Casimir bounds for Fe₄Ni₂ as a doubly bridged pair of triangles

Sites 1, 6 are Ni²⁺ (s = 1); sites 2, 3, 4, 5 are Fe³⁺ (s = 5/2). H = Σ J Sᵢ·Sⱼ over 8 bonds (model values, cm⁻¹):
J = 30 on 1–2, 1–3, 4–6, 5–6
J = 20 on 2–5, 3–4
J = 10 on 2–3, 4–5
Bound E₀, the lowest of its 11,664 energies, by splitting H into solvable pieces.

Bounds are rounded outwards (lower ones down, upper ones up). Gaps, the slack and its shares come from the printed numbers.

If H is a sum of pieces, E₀ is at least the sum of their lowest eigenvalues. S(A) sums the spins on the sites A, so S(A)² = Σ s(s+1) + 2Σ Sᵢ·Sⱼ. Two such spins of sizes a and b, coupled to c (written a ⊗ b → c), have S(A)·S(B) = [c(c+1) − a(a+1) − b(b+1)]/2. Images are under the 4 symmetries generated by (2 3)(4 5) and (1 6)(2 4)(3 5).

Minimizing each bond, E₀ ≥ −4×30×1×(5/2 + 1) − 2×10×(5/2)×(5/2 + 1) − 2×20×(5/2)×(5/2 + 1) = −945. That would need S₂·S(1,3,5) = −3.5 − 2×8.75 = −21, below its minimum −17.5.

A star is a site with some of its neighbours. A linear program shares the couplings among stars:
  5 S₂·S(1,3,5) ≥ −5×(5/2)×(6 + 1) = −87.5; likewise S₃·S(1,2,4), S₄·S(3,5,6) and S₅·S(2,4,6)
  20 S₁·S(2,3) ≥ −20×1×(5 + 1) = −120; likewise S₆·S(4,5)
  5 S₂·S(1,5) ≥ −5×(5/2)×(7/2 + 1) = −56.25; likewise S₃·S(1,4), S₄·S(3,6) and S₅·S(2,6)
Pairs in several pieces get their full J: 20 + 2×5 = 30 on 1–2; 2×5 = 10 on 2–3; 4×5 = 20 on 2–5 (and pairs equivalent by symmetry). So E₀ ≥ −4×87.5 − 2×120 − 4×56.25 = −815. No weights do better: ⟨Sᵢ·Sⱼ⟩ = −3 on 1–2, 1–3, 4–6, 5–6; −6.25 on 2–3, 4–5; −8.25 on 2–5, 3–4 obeys all such inequalities at this energy. But it makes S(1,2,3)² = 19.5 + 2×(−2×3 − 6.25) = −5, below its minimum 0.

Adding triangles:
  10 S₁·S(2,3) ≥ −10×1×(5 + 1) = −60; likewise S₆·S(4,5)
  5 S(1,2,3)² ≥ 0; likewise S(4,5,6)²
  10 S₂·S(1,5) ≥ −10×(5/2)×(7/2 + 1) = −112.5; likewise S₃·S(1,4), S₄·S(3,6) and S₅·S(2,6)
Pairs in several pieces get their full J: 3×10 = 30 on 1–2; 2×10 = 20 on 2–5 (and pairs equivalent by symmetry). Subtract the squares' s(s+1) terms, 10×2 + 20×8.75 = 195. So E₀ ≥ −2×60 − 4×112.5 − 195 = −765. Bicliques such as S(2,4)·S(3,5) gain nothing.

S(A)², S(B)² and S(A)·S(B) commute, so mixed pieces are solvable too, bonded or not:
  2.2 S(1,2)·S(3,5) + 2.35 S(1,2)² + 0.45 S(3,5)² is least at 3/2 ⊗ 3 → 3/2: 2.2×(−6) + 2.35×3.75 + 0.45×12 = 1.0125 [4 images]
  −1.8 S(1,2)·S(4,6) + 0.75 S(1,2)² + 0.75 S(4,6)² is least at 7/2 ⊗ 7/2 → 7: −1.8×12.25 + 0.75×15.75 + 0.75×15.75 = 1.575 [2 images]
  7 S(1,6)·S(2,5) + 0.9 S(1,6)² + 7.8 S(2,5)² is least at 2 ⊗ 1 → 1: 7×(−3) + 0.9×6 + 7.8×2 = 0 [2 images]
  14.6 S₁·S(2,3) + 1.85 S(2,3)² is least at 1 ⊗ 3 → 2: 14.6×(−4) + 1.85×12 = −36.2 [2 images]
  −7.4 S₁·S(4,5) + 0.95 S(4,5)² is least at 1 ⊗ 3 → 4: −7.4×3 + 0.95×12 = −10.8 [2 images]
Pairs in several pieces get their full J: 14.6 + 7 + 4.7 + 2.2 + 1.5 = 30 on 1–2; 7 + 2.2 − 1.8 − 7.4 = 0 on 1–4; 2×1.8 − 2×1.8 = 0 on 1–6; 3.7 + 2×2.2 + 1.9 = 10 on 2–3; 2×0.9 − 1.8 = 0 on 2–4; 15.6 + 2×2.2 = 20 on 2–5 (and pairs equivalent by symmetry). Subtract the squares' s(s+1) terms, 16×2 + 58.4×8.75 = 543. So E₀ ≥ 4×1.0125 + 2×1.575 − 2×36.2 − 2×10.8 − 543 = −629.8.

Any state's mean energy bounds E₀ from above. A collinear state with 2, 3, 6 down frustrates 2–3, 4–5 and gives −2×125 − 4×75 + 2×62.5 = −425. In a coupled state Sᵢ acts as gᵢS(A) (projection theorem), with g = 1 at first. Joining A to B adds the energy K times the product S(A)·S(B), where K = Σ J gᵢgⱼ over the bonds between them:
  Align S(1,4) to 7/2: g = 2/7 for s = 1 and 5/7 for s = 5/2.
  Align S(2,6) to 7/2: g = 2/7 for s = 1 and 5/7 for s = 5/2.
  S(2,6) with S₅, 7/2 ⊗ 5/2 → 1: product (2 − 15.75 − 8.75)/2 = −11.25, K = 20×(5/7) + 30×(2/7) = 160/7, energy −1800/7; g scales by (15.75 − 11.25)/2 = 9/4 and −5/4.
  S(2,5,6) with S₃, 1 ⊗ 5/2 → 7/2: product (15.75 − 2 − 8.75)/2 = 2.5, K = 10×(45/28) = 225/14, energy 1125/28; g scales by (2 + 2.5)/15.75 = 2/7 and 5/7.
  S(1,4) with S(2,3,5,6), 7/2 ⊗ 7/2 → 0: product (0 − 15.75 − 15.75)/2 = −15.75, K = 30×(2/7)×(45/98) + 30×(2/7)×(5/7) + 20×(5/7)×(5/7) + 10×(−5/14)×(5/7) + 30×(9/49)×(5/7) = 7425/343, energy −66825/196.
So E₀ ≤ −1800/7 + 1125/28 − 66825/196 = −54675/98, with S = 0.

method | certified E₀ | relative gap to −596.58
8 bonds | ≥ −945.00 | 58%
+ 18 stars | ≥ −815.00 | 37%
+ 2 triangles | ≥ −765.00 | 28%
+ 1 biclique | ≥ −765.00 | 28%
12 pieces as above | ≥ −629.80 | 5.6%
best mixed pieces found (<0.1 s) | ≥ −629.58 | 5.5%
SDP, ⟨O†O⟩ ≥ 0 for O linear in the spins (6 moments, <0.1 s) | ≥ −705.01 | 18%
SDP, O quadratic (45 moments, <0.1 s) | ≥ −607.85 | 1.9%
collinear | ≤ −425.00 | 29%
coupled | ≤ −557.90 | 6.5%
diagonalization (blocks ≤ 198, <0.1 s) | −596.59 to −596.58 | 0

Uncertified ⟨Sᵢ·Sⱼ⟩, averaged over images, in the ground state (coupled state in brackets): −2.16 (−2.64) on 1–2, −0.68 (4.02) on 2–3, −8.09 (−8.04) on 2–5. The last split's slack, −596.58 + 629.8 = 33.22, divides among its pieces by how far their means in that state (from unrounded correlations) exceed their minima:
piece | mean | minimum | share with images
7 S(1,6)·S(2,5) + 0.9 S(1,6)² + 7.8 S(2,5)² | 4.7 | 0 | 28%
2.2 S(1,2)·S(3,5) + 2.35 S(1,2)² + 0.45 S(3,5)² | 3.0 | 1.0125 | 24%
14.6 S₁·S(2,3) + 1.85 S(2,3)² | −33.3 | −36.2 | 17%
−1.8 S(1,2)·S(4,6) + 0.75 S(1,2)² + 0.75 S(4,6)² | 4.45 | 1.575 | 17%
−7.4 S₁·S(4,5) + 0.95 S(4,5)² | −8.64 | −10.8 | 13%
Rounding makes the shares total 99%.

Diagonalization finds S = 0 for the ground state. It puts other total spins, led by 1, above −577.27, so at least 19.31 cm⁻¹ higher.